A contact force in a linear potential

(a) A particle on the line has H = −d²/dx² − (1/2)δ(x) + V with V = |x|/2 (ħ²/2m = 1). Enclose its lowest energy E₀.
(b) As in (a), with H = −d²/dx² − 2δ(x) + V.
(c) As in (a), with H = −d²/dx² − 3δ(x) + V.

Bounds are rounded outwards (lower ones down, upper ones up). Gaps and percentages come from the rounded numbers as printed.

(a) The ground state is even, so work on x > 0. The energy is ∫(ψ′² + Vψ²) − (1/4)ψ(0)². Completing the square with any W gives ∫((ψ′ + Wψ)² + Uψ²), with U = V + W′ − W², plus a boundary term. The boundary term is (W(0) − 1/4)ψ(0)², so W(0) = 1/4 gives E₀ ≥ inf U.

For W = 1/4, U = x/2 − 1/16, and
  U + 1/16 = x/2 ≥ 0
so E₀ ≥ −1/16 = −0.0625.

With W = 1/4 + ax/(x + 2), inf U is largest near a = 1.03. For W = 1/4 + x/(x + 2), U = x/2 + 2/(x + 2)² − (5x + 2)²/(16(x + 2)²), and
  (x + 2)²(U − 13/36) = x³/2 + 11x²/144 − 25x/36 + 11/36 = (x − 2/3)²(x/2 + 11/16) + x²/18 ≥ 0
so E₀ ≥ 13/36 > 0.3611.

With W = 1/4 + ax/(x + 5), inf U is largest near a = 2.32. For W = 1/4 + 93x/(40(x + 5)), U = x/2 + 93/(8(x + 5)²) − (103x + 50)²/(1600(x + 5)²), and
  (x + 5)²(U − 401/1000) = x³/2 − 16253x²/8000 + 821x/400 + 3/80 = (1/2)x(x − 41/20)² + (147/8000)(x − 65/49)² + 81/15680 ≥ 0
so E₀ ≥ 401/1000 = 0.401.

Upper bound. In this form of the energy a trial state needs no condition at 0. Take ψ = (1 + x)φ with φ = e^(−6x/5), so that ψ′/φ = −6x/5 − 1/5. Averaging over the normalized φ², ⟨xⁿ⁺¹⟩/⟨xⁿ⟩ = 5(n + 1)/12, so ⟨x⟩ = 5/12, ⟨x²⟩ = 25/72 and ⟨x³⟩ = 125/288. Then
  norm = ⟨x² + 2x + 1⟩ = 25/72 + 5/6 + 1 = 157/72
  kinetic = ⟨36x²/25 + 12x/25 + 1/25⟩ = 1/2 + 1/5 + 1/25 = 37/50
  potential = ⟨x³/2 + x² + x/2⟩ = 125/576 + 25/72 + 5/24 = 445/576
Also ψ(0)²/∫φ² = 12/5, so E₀ ≤ (37/50 + 445/576 − 3/5)/(157/72) = 13141/31400 < 0.4186.

So 0.4010 ≤ E₀ ≤ 0.4186, a gap of 3.7% of the height above the sum of min V and the bare contact level (0.477). Numerically (uncertified) E₀ ≈ 0.41481. On the same scale the lower bounds −0.0625, 0.3611 and 0.4010 miss it by 100%, 11% and 2.9%, and the upper by 0.79%.

(b) The energy is ∫(ψ′² + Vψ²) − ψ(0)². The boundary term is (W(0) − 1)ψ(0)², so W(0) = 1 gives E₀ ≥ inf U.

For W = 1, U = x/2 − 1, and
  U + 1 = x/2 ≥ 0
so E₀ ≥ −1.

With W = 1 + ax/(x + 2), inf U is largest near a = 0.477. For W = 1 + x/(2(x + 2)), U = x/2 + 1/(x + 2)² − (3x + 4)²/(4(x + 2)²), and
  (x + 2)(U + 285/356) = x²/2 − 40x/89 + 9/89 = (1/2)(x − 40/89)² + 1/7921 ≥ 0
so E₀ ≥ −285/356 > −0.80057.

With W = 1 + ax/(x + 5), inf U is largest near a = 1.15. For W = 1 + 7x/(6(x + 5)), U = x/2 + 35/(6(x + 5)²) − (13x + 30)²/(36(x + 5)²), and
  (x + 5)²(U + 2063/2640) = x³/2 + 8609x²/7920 − 119x/88 + 65/176 = (x − 1/2)²(x/2 + 65/44) + 79x²/720 ≥ 0
so E₀ ≥ −2063/2640 > −0.78144.

Upper bound. Take ψ = (1 + 3x/5)φ with φ = e^(−8x/5), so that ψ′/φ = −24x/25 − 1. Averaging over the normalized φ², ⟨xⁿ⁺¹⟩/⟨xⁿ⟩ = 5(n + 1)/16, so ⟨x⟩ = 5/16, ⟨x²⟩ = 25/128 and ⟨x³⟩ = 375/2048. Then
  norm = ⟨9x²/25 + 6x/5 + 1⟩ = 9/128 + 3/8 + 1 = 185/128
  kinetic = ⟨576x²/625 + 48x/25 + 1⟩ = 9/50 + 3/5 + 1 = 89/50
  potential = ⟨9x³/50 + 3x²/5 + x/2⟩ = 135/4096 + 15/128 + 5/32 = 1255/4096
Also ψ(0)²/∫φ² = 16/5, so E₀ ≤ (89/50 + 1255/4096 − 16/5)/(185/128) < −0.77049.

So −0.78144 ≤ E₀ ≤ −0.77049, a gap of 4.8% of the height above the sum of min V and the bare contact level (0.229). Numerically (uncertified) E₀ ≈ −0.771011. On the same scale the lower bounds −1.00000, −0.80057 and −0.78144 miss it by 100%, 13% and 4.6%, and the upper by 0.23%.

(c) The energy is ∫(ψ′² + Vψ²) − (3/2)ψ(0)². The boundary term is (W(0) − 3/2)ψ(0)², so W(0) = 3/2 gives E₀ ≥ inf U.

For W = 3/2, U = x/2 − 9/4, and
  U + 9/4 = x/2 ≥ 0
so E₀ ≥ −9/4 = −2.25.

With W = 3/2 + ax/(x + 2), inf U is largest near a = 0.330. For W = 3/2 + 3x/(10(x + 2)), U = x/2 + 3/(5(x + 2)²) − 9(3x + 5)²/(25(x + 2)²), and
  (x + 2)²(U + 211/100) = x³/2 + 87x²/100 − 9x/25 + 1/25 = (81/100)(x − 2/9)² + x³/2 + 3x²/50 ≥ 0
so E₀ ≥ −211/100 = −2.11.

With W = 3/2 + ax/(x + 5), inf U is largest near a = 0.811. For W = 3/2 + 4x/(5(x + 5)), U = x/2 + 4/(x + 5)² − (23x + 75)²/(100(x + 5)²), and
  (x + 5)²(U + 262/125) = x³/2 + 903x²/500 − 26x/25 + 3/20 = (676/375)(x − 15/52)² + x³/2 + x²/300 ≥ 0
so E₀ ≥ −262/125 = −2.096.

Upper bound. Take ψ = (1 + x/2)φ with φ = e^(−2x), so that ψ′/φ = −x − 3/2. Averaging over the normalized φ², ⟨xⁿ⁺¹⟩/⟨xⁿ⟩ = (n + 1)/4, so ⟨x⟩ = 1/4, ⟨x²⟩ = 1/8 and ⟨x³⟩ = 3/32. Then
  norm = ⟨x²/4 + x + 1⟩ = 1/32 + 1/4 + 1 = 41/32
  kinetic = ⟨x² + 3x + 9/4⟩ = 1/8 + 3/4 + 9/4 = 25/8
  potential = ⟨x³/8 + x²/2 + x/2⟩ = 3/256 + 1/16 + 1/8 = 51/256
Also ψ(0)²/∫φ² = 4, so E₀ ≤ (25/8 + 51/256 − 6)/(41/32) = −685/328 < −2.0884.

So −2.0960 ≤ E₀ ≤ −2.0884, a gap of 4.7% of the height above the sum of min V and the bare contact level (0.161). Numerically (uncertified) E₀ ≈ −2.08863. On the same scale the lower bounds −2.2500, −2.1100 and −2.0960 miss it by 100%, 13% and 4.6%, and the upper by 0.14%.